Bottom of the lowest band, from local energies, in a body-centred cubic lattice with space group I4₁32

A particle in the infinite continuum has H = −∇² + V, where

V = −0.3 C₁
C₁ = sin(x + y) + sin(x − y) + cyclic

Lengths are in units of a/2π and energies of (2πħ/a)²/2m, for a cube of side a. Reciprocal vectors G = (h, j, l) have integer entries with h + j + l even, and |G|² = h² + j² + l². Bound the least energy E₀, which is measured from V's mean. “+ cyclic” adds the two images, under x → y → z → x, of all the terms before it in its sum.

Bounds are rounded outwards (lower ones down, upper ones up). Percentages come from the printed numbers.

Term by term V ≥ −(0.3×6) = −1.8, and subdividing the cell proves V ≥ v = −0.901. To improve on E₀ ≥ −0.901, write H = (∇ + ∇S)†·(∇ + ∇S) + ε, with S real and periodic. Here ε = V + ∇²S − |∇S|² is the local energy of exp(−S). The first term is nonnegative and annihilates exp(−S), so min ε ≤ E₀ ≤ max ε (Barta).

Build S from C₁. Each symmetrized wave C below has −∇²C = tC, so its coefficient in ∇Cᵢ·∇Cⱼ is that in CᵢCⱼ times (tᵢ + tⱼ − t)/2.

wave | t | size at most
C₁ | 2 | 6
C₂ = sin 2x cos y sin z + cyclic | 6 | 3
C₃ = cos(2x + 2y) + cos(2x − 2y) + cyclic | 8 | 6

C₁² = 3 + 4 C₂ − (1/2) C₃, so |∇C₁|² = 6 − 4 C₂ + C₃

For S = s₁C₁, ε has mean −6 s₁², and its terms include C₁ times −0.3 − 2 s₁.

The coefficient −0.15 would make ∇²S cancel V. Taking just that, S = −0.15 C₁ gives
ε = −0.135 + 0.09 C₂ − 0.0225 C₃.
The waves add up to at most 0.4050 in size, so E₀ ≥ −0.540.

Tuned for the true minimum, S = −0.12 C₁ gives
ε = −0.0864 − 0.06 C₁ + 0.0576 C₂ − 0.0144 C₃.
Subdivision proves −0.220 ≤ ε ≤ 0.19 everywhere.

Since min ε is concave in S, it can be maximized numerically, and then proved by subdivision. The listed waves join S in order of their terms' sizes in the last ε above. The shortfall is measured from the upper end of −0.128783 ≤ E₀ ≤ −0.128782, which Ritz's method and a Schur complement give in 755 fully symmetric functions (the ground state is positive, so it has that symmetry).

waves in S | rounded coefficient of C₁ | E₀ ≥ | relative shortfall | time
C₁ | −0.12 | −0.218 | 69% | 57 ms
+ C₂, C₃ | −0.14 | −0.139 | 7.9% | 0.4 s
+ 3 more from the previous row's ε | −0.14 | −0.1355 | 5.2% | 0.5 s
+ 6 more from the previous row's ε | −0.15 | −0.12965 | 0.67% | 0.7 s

Second-order perturbation theory gives −0.3²×3/2 ≈ −0.1350, which is provably too low, by about 4.8% of |E₀|.

Scale V by λ, and compare the first row's bound and relative shortfall with those of the Schur complement on the 2 functions of least t, which lowers λV among the rest to a floor proved afresh for each λ. Barta's bounds use the unrounded coefficients.

λ | E₀ at most | floor of λV | rounded coefficient in S | Barta | Schur
0.25 | −0.00841074 | −0.226 | −0.037 | −0.01654 (97%) | −0.00841107 (0.0039%)
1 | −0.128782 | −0.901 | −0.12 | −0.218 (69%) | −0.12910 (0.25%)
4 | −1.43 | −3.61 | −0.32 | −1.81 (27%) | −1.56 (9.1%)
16 | −9.37 | −14.5 | −0.71 | −10.30 (9.9%) | −13.40 (43%)

Barta's bound is the higher only at λ = 16.